Bottom of the lowest band, from local energies, in a body-centred cubic lattice with space group I4₁32

A particle in the infinite continuum has H = −∇² + V, where

V = 2 C₁ + 0.8 C₂
C₁ = sin(x + y) + sin(x − y) + cyclic
C₂ = cos(2x + 2y) + cos(2x − 2y) + cyclic

Lengths are in units of a/2π and energies of (2πħ/a)²/2m, for a cube of side a. Reciprocal vectors G = (h, j, l) have integer entries with h + j + l even, and |G|² = h² + j² + l². Bound the least energy E₀, which is measured from V's mean. “+ cyclic” adds the two images, under x → y → z → x, of all the terms before it in its sum.

Bounds are rounded outwards (lower ones down, upper ones up). Percentages come from the printed numbers.

Term by term V ≥ −(2×6 + 0.8×6) = −16.8, and subdividing the cell proves V ≥ v = −7.26. To improve on E₀ ≥ −7.26, write H = (∇ + ∇S)†·(∇ + ∇S) + ε, with S real and periodic. Here ε = V + ∇²S − |∇S|² is the local energy of exp(−S). The first term is nonnegative and annihilates exp(−S), so min ε ≤ E₀ ≤ max ε (Barta).

Build S from C₁ and C₂. Each symmetrized wave C below has −∇²C = tC, so its coefficient in ∇Cᵢ·∇Cⱼ is that in CᵢCⱼ times (tᵢ + tⱼ − t)/2.

wave | t | size at most
C₁ | 2 | 6
C₂ | 8 | 6
C₃ = sin 2x cos y sin z + cyclic | 6 | 3
C₄ = sin 3x cos y − cos 3x sin z + cyclic | 10 | 6
C₅ = cos 3x cos 2y sin z + sin 3x cos y cos 2z + cyclic | 14 | 6
C₆ = cos 4x + cos 4y + cos 4z | 16 | 3
C₇ = sin(3x + 3y) + sin(3x − 3y) + cyclic | 18 | 6
C₈ = cos 4x cos 2y cos 2z + cyclic | 24 | 3
C₉ = cos(4x + 4y) + cos(4x − 4y) + cyclic | 32 | 6

C₁² = 3 + 4 C₃ − (1/2) C₂, so |∇C₁|² = 6 − 4 C₃ + C₂
C₁C₂ = −(1/2) C₁ + C₄ + 2 C₅ + (1/2) C₇, so ∇C₁·∇C₂ = −2 C₁ − 4 C₅ − 2 C₇
C₂² = 3 + 2 C₂ + 2 C₆ + 4 C₈ + (1/2) C₉, so |∇C₂|² = 24 + 8 C₂ − 16 C₈ − 4 C₉

For S = s₁C₁ + s₂C₂, ε has mean −6 s₁² − 24 s₂², and its terms include C₁ times 2 − 2 s₁ + 4 s₁s₂ and C₂ times 0.8 − 8 s₂ − s₁² − 8 s₂².

The coefficients 1 and 0.1 would make ∇²S cancel V. Tuned for a term-by-term estimate, S = 0.12 C₁ + 0.09 C₂ gives
ε = −0.2808 + 1.8032 C₁ + 0.0008 C₂ + 0.0576 C₃ + 0.0864 C₅ + 0.0432 C₇ + 0.1296 C₈ + 0.0324 C₉.
The waves add up to at most 12.358 in size, so E₀ ≥ −12.64, which is no better than v.

Tuned for the true minimum, S = 0.47 C₁ + 0.054 C₂ gives
ε = −1.395384 + 1.16152 C₁ + 0.123772 C₂ + 0.8836 C₃ + 0.20304 C₅ + 0.10152 C₇ + 0.046656 C₈ + 0.011664 C₉.
Subdivision proves −3.87 ≤ ε ≤ 3.2 everywhere.

Since min ε is concave in S, it can be maximized numerically, and then proved by subdivision. The listed waves join S in order of their terms' sizes in the last ε above. The shortfall is measured from the upper end of −3.4419 ≤ E₀ ≤ −3.4418, which Ritz's method and a Schur complement give in 606 fully symmetric functions (the ground state is positive, so it has that symmetry).

waves in S | rounded coefficients of C₁, C₂ | E₀ ≥ | relative shortfall | time
C₁ and C₂ | 0.47, 0.054 | −3.87 | 12% | 1.4 s
+ C₃, C₅ | 0.64, 0.031 | −3.66 | 6.3% | 0.5 s
+ C₇, C₈, C₉ | 0.60, 0.053 | −3.524 | 2.4% | 0.6 s
+ C₄, C₆ | 0.59, 0.054 | −3.516 | 2.2% | 0.7 s

Second-order perturbation theory gives −2²×3/2 − 0.8²×3/8 ≈ −6.240, which is provably too low, by about 81% of |E₀|.

Scale V by λ, and compare the first row's bound and relative shortfall with those of the Schur complement on the 4 functions of least t, which lowers λV among the rest to a floor proved afresh for each λ. Barta's bounds use the unrounded coefficients.

λ | E₀ at most | floor of λV | rounded coefficients in S | Barta | Schur
0.25 | −0.36709 | −1.82 | 0.20, 0.019 | −0.509 (39%) | −0.36731 (0.060%)
1 | −3.4418 | −7.26 | 0.47, 0.054 | −3.87 (12%) | −3.507 (1.9%)
4 | −19.8 | −29.1 | 0.99, 0.15 | −21.3 (7.6%) | −25.0 (26%)
16 | −94.7 | −117 | 1.9, 0.40 | −99.2 (4.8%) | −130.4 (38%)

Barta's bound is the higher only at λ = 4 and 16.